Rydberg blockade on a 21-site patch of the triangular lattice, at detuning Δ = 3

21 atoms sit on a triangular grid of spacing 1 (dots are empty):
   .   .   1   .
 .   2   3   4   .
   5   6   7   8
 9  10  11  12  13
  14  15  16  17
 .  18  19  20   .
   .   .  21   .
A radius of 1.3 blockades 46 pairs. No such pair may be doubly excited. In units of half the Rabi frequency, H = −Σ σˣᵢ − Δk on the allowed configurations, where k counts excited atoms and Δ = 3. Bound the lowest energy E₀.

Bounds, including those on Hψ/ψ, ⟨k⟩ and the cliques' levels, are rounded outwards (lower ones down, upper ones up). Widths come from the printed bounds.

Keeping the blockade only inside the cliques {1,3,4}, {2}, {5,9,10}, {6,7,11}, {8,12,13}, {14,15,18}, {16,17}, {19,20,21} enlarges the space, which can only lower the energy. Each clique is then a superatom whose drive grows as √size, with lowest level −(3 + √(9 + 4×3))/2 > −3.792, −(3 + √(9 + 4×2))/2 > −3.562 and −(3 + √(9 + 4×1))/2 > −3.303, so E₀ ≥ −6×3.792 − 3.562 − 3.303 = −29.617.

Off-diagonal elements are ≤ 0, so E₀ ≥ min Hψ/ψ for any ψ > 0 (Barta). The N(k) configurations with k excitations leave at most F(k) atoms free to be excited. Take ψ = 1.4ᵏ. Then Hψ/ψ (last column) is lowest for an excited set that leaves the most free:
k | N | such a set | its free atoms | F | −k/1.4 − 3k − 1.4F ≥
0 | 1 | {} | {1…21} | 21 | −29.4
1 | 21 | {1} | {2,5…21} | 18 | −28.92
2 | 164 | {1,2} | {7…21} | 15 | −28.43
3 | 605 | {1,2,9} | {7,8,11,12,13,15…21} | 12 | −27.95
4 | 1109 | {1,2,7,13} | {9,10,14,15,16,18,19,20,21} | 9 | −27.46
5 | 983 | {1,2,9,18,21} | {7,8,11,12,13,16,17} | 7 | −28.38
6 | 388 | {1,2,7,13,16,21} | {9,10,14,18} | 4 | −27.89
7 | 60 | {1,2,7,13,16,18,21} | {9,10} | 2 | −28.8
8 | 3 | {1,2,7,9,13,16,18,21} | {} | 0 | −29.72
So this ψ gives E₀ ≥ −29.72. From above, ψ = 6.5ᵏ weights the rows by N×42.25ᵏ, mostly k = 6 (4.7%), k = 7 (30.5%) and k = 8 (64.5%). The unrounded weights give ⟨k⟩ ≥ 7.592, so E₀ ≤ −(3 + 2/6.5)⟨k⟩ ≤ −25.11.

Now let ψ be any function of k. Barta gives E₀ ≥ −28.66 if every ratio r(k) = ψ(k+1)/ψ(k) has F(k)r(k) ≤ 28.66 − 3k − k/r(k−1). Rounding each down:
  r(0) = 28.66/21 → 1.364
  r(1) = (28.66 − 3 − 1/1.364)/18 → 1.384
  r(2) = (28.66 − 6 − 2/1.384)/15 → 1.414
  r(3) = (28.66 − 9 − 3/1.414)/12 → 1.461
  r(4) = (28.66 − 12 − 4/1.461)/9 → 1.546
  r(5) = (28.66 − 15 − 5/1.546)/7 → 1.489
  r(6) = (28.66 − 18 − 6/1.489)/4 → 1.657
  r(7) = (28.66 − 21 − 7/1.657)/2 → 1.717
and finally 28.66 − 24 − 8/1.717 ≈ 0.00071 ≥ 0. This is a tridiagonal eigenproblem with squared off-diagonals (k+1)F(k) = 21, 36, 45, 48, 45, 42, 28, 16. Rayleigh's upper bound replaces F(k) by its mean (k+1)N(k+1)/N(k), giving 21, 2²×164/21 ≈ 31.2, 3²×605/164 ≈ 33.2, 4²×1109/605 ≈ 29.3, 5²×983/1109 ≈ 22.2, 6²×388/983 ≈ 14.2, 7²×60/388 ≈ 7.58, 8²×3/60 ≈ 3.20.

Or each excited atom brings its own factor:
atoms | neighbours | factor | true occupation ≈
1, 21 | 1: {3,4} | 2.27 | 0.91
2, 18 | 2: {3,5,6} | 2.27 | 0.91
9 | 9: {5,10,14} | 1.65 | 0.44
13 | 13: {8,12,17} | 1.69 | 0.91
4, 20 | 4: {1,3,7,8} | 0.52 | 0.001
5, 14 | 5: {2,6,9,10} | 0.75 | 0.001
8, 17 | 8: {4,7,12,13} | 1.69 | 0.002
3, 19 | 3: {1,2,4,6,7} | 0.75 | <0.0001
6, 15 | 6: {2,3,5,7,10,11} | 0.52 | 0.0003
7, 16 | 7: {3,4,6,8,11,12} | 1.69 | 0.91
10 | 10: {5,6,9,11,14,15} | 1.65 | 0.42
11 | 11: {6,7,10,12,15,16} | 1.69 | 0.002
12 | 12: {7,8,11,13,16,17} | 0.52 | <0.0001
Of the 3334 configurations, none is worse than the first of these three:
  {4,6,9,12,15,20} excited, none free: −18 − 5/0.52 − 1/1.65 ≥ −28.222
  {1,2,8,9,11,17,18,21} excited, none free: −24 − 4/2.27 − 3/1.69 − 1/1.65 ≥ −28.144
  {1,2,7,10,13,16,18,21} excited, none free: −24 − 4/2.27 − 3/1.69 − 1/1.65 ≥ −28.144
So E₀ ≥ −28.222, against −29.72 with one factor.

Barta's and Rayleigh's bounds, each optimized separately, with parameters counted after symmetry and widths relative to the 2.6998 that driving provably gains below −24:
  ψ(k), from the two tridiagonal eigenvalues (8 parameters): [−28.6583, −25.1591], 130%
  a factor per excited atom (13 parameters, 0.1 s): [−28.1403, −26.6986], 53%
  × a function of k (20 parameters): [−27.3870, −26.6988], 25%
  × a factor per free atom (32 parameters, 0.5 s): [−26.7484, −26.6995], 1.8%
  × pair factors at distance 2 in the blockade graph (62 parameters, 2 s): [−26.7117, −26.6996], 0.45%
  eigenvector (all 3334 configurations): [−26.6999, −26.6998]

Eigenvectors also give E₀ ≥ −24.9001 at Δ = 2.75 and −28.5243 at 3.25. By concavity in Δ, the ground state's ⟨k⟩ lies between 4(26.6998 − 24.9001) = 7.1988 and 4(28.5243 − 26.6998) = 7.298. So a measurement finds one of the 3 maximum independent sets with probability ≥ ⟨k⟩ − 7 ≥ 0.1988 (numerically 0.46).